Two-dimensional LiH³⁺ at a bond length of 4, odd in x: a short moment bootstrap, with its complete proof

An electron moves in the xz plane around two fixed nuclei on the z axis: A, of charge 3, at z = −2, and B, of charge 1, at z = 2. Its distances are a from A and b from B. E is the lowest level that is odd in x. In atomic units, without the constant Coulomb energy between A and B,
  H = −∇²/2 + V, with V = −3/a − 1/b.
A large variational calculation gives E ≈ −2.24834 (computed), and the continuum for this symmetry starts at 0. The task is to bound E from below without a basis set, by a proof that can be checked by hand.

Use the elliptic coordinates λ = (a + b)/4 and μ = (a − b)/4, and let p = λ² − μ², so that λ ≥ 1, −1 ≤ μ ≤ 1 and V = μ/p − 2λ/p. The lowest state is unique and has no nodes beyond those that its symmetry forces, so it is χ times a function of λ and μ, where χ = x. As ∇²χ = 0, ∇²(χf) = χΔf, where Δf = ∇²f + 2∇χ·∇f/χ. Then
  |∇λ|² = (λ² − 1)/(4p), |∇μ|² = (1 − μ²)/(4p), ∇λ·∇μ = 0, Δλ = 3λ/(4p), Δμ = −3μ/(4p).

Let ψ be the lowest state, ⟨X⟩ the mean of X with weight |ψ|², and g = ∇ ln(ψ/χ). For any function f, ⟨f(H − E)⟩ = 0, which after integrating by parts reads
  ⟨f|g|²/2 + f(V − E) − Δf/4⟩ = 0.
For any vector field Y, integrating by parts gives
  ⟨Y·g + div Y/2⟩ = 0,
where div includes the weight |χ|², so that div(h∇v) = ∇h·∇v + hΔv. Here Y and ∇f must stay bounded near the charges, have no jumps, and grow at most like a power, so that no boundary term is left. The bootstrap keeps a few of these identities, forgets that they come from a wave function, and allows any probability distribution of the configuration and of g that satisfies them. The bound is the lowest energy of any allowed distribution. An identity that this distribution already satisfies can't improve it alone. One that it violates may not either, if other distributions tie with it. To prove a bound, add the identities with multipliers, so that f and Y become sums. Completing the square in g gives
  ⟨f(V − E) − Δf/4 + div Y/2 − |Y|²/(2f)⟩ ≤ 0, provided that f ≥ 0.
So if the function in these brackets is nowhere negative with E₀ in place of E, then (E − E₀)⟨f⟩ ≥ 0, and E ≥ E₀. “Proved” means that this was verified rigorously for all configurations by Bernstein subdivision. Proved bounds are rounded outwards. Limits are for ε → 0⁺, and a vanishing probability can still add to a mean that is large there. The distributions are rounded, so they meet even the kept identities only to within about 3% of their terms.

Each round scans a list of 18 simple identities for single additions, taking each f with its matching Y. It also looks for groups, by adding all the identities up to some degree and, if they gain, dropping the least useful in turn. It sets aside additions that gain too little, are numerically doubtful, or would bring more than 6 new identities or 10 in all. Of the rest it keeps the one with the largest estimate of ln(old gap/new gap)/(n + 1), even if another has a better bound. Here n is the number of identities added, and the gap is to the computed E. Any other additions shown are picked afterwards, and only if their bounds are worse and don't nearly tie. The tests on the distributions also come afterwards, and play no part in the choice.

Start with (1) and (2):
  (1) f = 1: ⟨|g|²⟩/2 + ⟨μ/p⟩ − 2⟨λ/p⟩ − E = 0.
  (2) Y = ∇λ: ⟨∇λ·g⟩ + 3⟨λ/p⟩/8 = 0.
With f = 1 and Y = 8∇λ, E ≥ −8 is proved.
The allowed distribution with the lowest energy is about this one (computed), which no wave function has:
  probability 1 at λ = 1/ε + 1, μ = 0 (far away, in the midplane), with g = −8∇λ
  probability 11ε at λ = 1, μ = ε − 1 (at A), with g = −8∇λ

Round 1. Some of the candidate identities, tested on this distribution with E = −8:
  (3) Y = μ²∇λ: ⟨μ²∇λ·g⟩ + 3⟨λμ²/p⟩/8 = 0.
    Here the left side is 0 + 2.06 ≈ 2.06.
  (4) Y = ∇μ: ⟨∇μ·g⟩ − 3⟨μ/p⟩/8 = 0.
    Here the left side is 0 + 2.06 ≈ 2.06.
  (5) Y = μ∇μ: ⟨μ∇μ·g⟩ + ⟨1/p⟩/8 − ⟨μ²/p⟩/2 = 0.
    Here the left side is 0 + 0.69 − 2.75 ≈ −2.06.
  (6) f = λ²: ⟨λ²|g|²⟩/2 + ⟨1/p⟩/8 − ⟨λ²/p⟩/2 − 2⟨λ³/p⟩ + ⟨λ²μ/p⟩ − E⟨λ²⟩ = 0.
    Here the left side tends to +∞.
  (7) Y = λ²∇λ: ⟨λ²∇λ·g⟩ + 5⟨λ³/p⟩/8 − ⟨λ/p⟩/4 = 0.
    Here the left side tends to −∞.
  (8) f = λ: ⟨λ|g|²⟩/2 − 3⟨λ/p⟩/16 − 2⟨λ²/p⟩ + ⟨λμ/p⟩ − E⟨λ⟩ = 0.
    Here the left side tends to +∞.
  (9) Y = λ∇λ: ⟨λ∇λ·g⟩ + ⟨λ²/p⟩/2 − ⟨1/p⟩/8 = 0.
    Here the left side tends to −∞.
Adding identities to those kept so far would give (computed):
  (3): no gain (meaning under about 1% of what is left to gain)
  (4): E ≥ −3.6
  (5): E ≥ −2.5
  (6) and (7): E ≥ −7.5
  (8) and (9): E ≥ −7.5
Keep (5). The optimum is near f = 1 and Y = 4.31∇λ − 4.3μ∇μ. To more digits, its bound is −2.48.
The search goes on, and adds identities in two more rounds. A short proof is then sought for each round in turn, from the last back, and this is the latest round that gives one. The best bound proved along the way, by Bernstein subdivision, is E ≥ −2.2557, with f = 1 − 0.49μ − 0.335μ² and Y = (4.05 − 2μ − 1.36μ²)∇λ + (3.39 − 2.781μ − 1.5μ²)∇μ.

For a short proof, settle for E₀ = −2.5. Try larger and larger scales for the multipliers, rounding them to whole numbers one at a time and optimizing the rest again. The shortest proof found has f = 17 and Y = 73∇λ − 73μ∇μ. Then
  Δf = 0
  div Y = −73(1 − 3λ − 4μ²)/(4p)
  |Y|² = 5329(λ² − 1)/(4p) + 5329μ²(1 − μ²)/(4p)
  U = f(V − E₀) − Δf/4 + div Y/2 = −0.125(73 + 53λ − 136μ − 340p − 292μ²)/p
No term of f is negative, so it remains to show that 2fU ≥ |Y|². Multiply by D = 4(λ² − μ²), which is positive:
  2DU = −73 − 53λ + 136μ + 340λ² − 48μ²
  D|Y|² = −5329 + 5329λ² + 5329μ² − 5329μ⁴
  N = D(2fU − |Y|²) = 4088 − 901λ + 2312μ + 451λ² − 6145μ² + 5329μ⁴
Put λ = 1 + w and μ = 2v − 1, with 0 ≤ v ≤ 1 and w ≥ 0. Then
  N = 510 − 13428v + w + 103316v² + 451w² − 170528v³ + 85264v⁴ = 460(1 − 12v)²(1 − v)² + 49(1 − 14v)²(1 − v)² + v(1 − v)³(2 + 2145v) + 1 + w + 451w² + v³ + 2987v⁴ + 2145v⁵
In the final forms, every term is a product of squares and of factors that are nonnegative in the allowed ranges, so N ≥ 0 everywhere, and E ≥ −2.5.